An electron around a charged core in a spherical shell with a Neumann wall: local-energy bounds

In effective atomic units, H = −½∇² + 1/r acts in the 3D continuum region 1 < r < 3, with ψ = 0 at r = 1 and ∂ψ/∂r = 0 at r = 3. Bound E, the lowest level with ℓ = 0, from both sides. Levels are counted within that sector.

Bounds, including intermediate ones, are rounded outwards (lower ones down, upper ones up). Gaps and shortfalls come from the printed numbers.

Since 1/r ≥ 1/3, and the lowest level without it is at least 0.1169, E ≥ 0.4502.

Put r = 1 + 2x and write the radial function as f(x)/r. On 0 < x < 1,
  Hf = [−(1 + 2x)f″ + 8f]/(8 + 16x).
The boundary conditions are f(0) = 0 and f′(1) = (2/3)f(1). If f > 0 inside, E lies between the extremes of the local energy e = Hf/f (Barta). For e to stay finite, f needs f″(0) = 0.

For f = a₀ + a₁x + a₂x² + a₃x³ that means a₀ = 0, a₂ = 0 and 2a₀ − a₁ − 4a₂ − 7a₃ = 0, so f = 7x − x³ = x(7 − x²). Then e = (31 + 6x − 4x²)/(28 + 56x − 4x² − 8x³), which is least at x = 1 and greatest at x = 0, so 11/24 ≤ E ≤ 31/28.

Degree 5 allows:
  f = x(3 + 2x² − 3x³ + x⁴) = 3x + 2x³ − 3x⁴ + x⁵,
  f′ = 3 + 6x² − 12x³ + 5x⁴,
  f″ = 12x − 36x² + 20x³,
  (8 + 16x)·Hf = 12x + 12x² + 68x³ − 64x⁴ + 8x⁵,
  e = (3 + 3x + 17x² − 16x³ + 2x⁴)/(6 + 12x + 4x² + 2x³ − 10x⁴ + 4x⁵).
Expand both polynomials in x^j(1 − x)^(5 − j):
j | numerator | denominator | ratio
0 | 3 | 6 | 0.500
1 | 18 | 42 | 0.429
2 | 59 | 112 | 0.527
3 | 83 | 146 | 0.568
4 | 48 | 84 | 0.571
5 | 9 | 18 | 0.500
The denominators are positive, so f has no other zero and e is a weighted mean of the ratios. Rows 1 and 4, rounded outwards, prove 0.428 ≤ E ≤ 0.572. Subdivision sharpens that to 0.476 ≤ E ≤ 0.551, with e least near x = 0.11.

Degree 9 does better:
  f = x(118 + 73x² − 152x³ + 168x⁴ − 174x⁵ + 130x⁶ − 57x⁷ + 11x⁸) = 118x + 73x³ − 152x⁴ + 168x⁵ − 174x⁶ + 130x⁷ − 57x⁸ + 11x⁹,
  f′ = 118 + 219x² − 608x³ + 840x⁴ − 1044x⁵ + 910x⁶ − 456x⁷ + 99x⁸,
  f″ = 438x − 1824x² + 3360x³ − 5220x⁴ + 5460x⁵ − 3192x⁶ + 792x⁷,
  (8 + 16x)·Hf = 506x + 948x² + 872x³ − 2716x⁴ + 6324x⁵ − 9120x⁶ + 6632x⁷ − 2040x⁸ + 88x⁹,
  e = (253 + 474x + 436x² − 1358x³ + 3162x⁴ − 4560x⁵ + 3316x⁶ − 1020x⁷ + 44x⁸)/(472 + 944x + 292x² − 24x³ − 544x⁴ + 648x⁵ − 872x⁶ + 812x⁷ − 412x⁸ + 88x⁹).
Expand both polynomials in x^j(1 − x)^(9 − j):
j | numerator | denominator | ratio
0 | 253 | 472 | 0.53602
1 | 2751 | 5192 | 0.52985
2 | 13336 | 24836 | 0.53696
3 | 36218 | 68100 | 0.53184
4 | 62592 | 117780 | 0.53143
5 | 71198 | 133340 | 0.53396
6 | 52592 | 98532 | 0.53376
7 | 24354 | 45840 | 0.53128
8 | 6495 | 12168 | 0.53378
9 | 747 | 1404 | 0.53205
Rows 1 and 2, rounded outwards, prove 0.52985 ≤ E ≤ 0.53697. Subdivision sharpens that to 0.53205 ≤ E ≤ 0.53602, with e least at x = 1.

The next level in the sector is Δ ≈ 2.61 higher. Polynomials fitted to flatten e about a numerical solution's energy, checked exactly, give:
degree | lower | upper | gap/Δ | seconds
5 | 0.508 | 0.562 | 0.021 | 0.007
7 | 0.5302 | 0.5354 | 0.0020 | 0.01
9 | 0.53253 | 0.53296 | 1.6e-4 | 0.01
11 | 0.532726 | 0.532759 | 1.3e-5 | 0.02
14 | 0.53274170 | 0.53274238 | 2.6e-7 | 0.02

At E ≈ 0.5327 the eigenfunction's series begins x + 0.623x³ − 1.33x⁴ + 1.72x⁵, and f/118 begins x + 0.619x³ − 1.29x⁴ + 1.42x⁵. The printed f of degree 9 has ⟨r⟩ ≈ 2.491, against 2.491 for the eigenfunction (both uncertified). Its bounds are 0.0015 Δ apart, while its mean energy is only 4.4e-9 Δ above E (from unrounded values). The comparison bound falls short of the best upper bound by 0.032 Δ (potential's minimum).

Local-energy bounds on the same level with ∂ψ/∂r = −σψ at r = 3:
σ | lower | upper
0 | 0.5327 | 0.5328
0.3 | 0.7179 | 0.7180
3 | 1.3747 | 1.3748
∞ (ψ = 0) | 1.7488 | 1.7489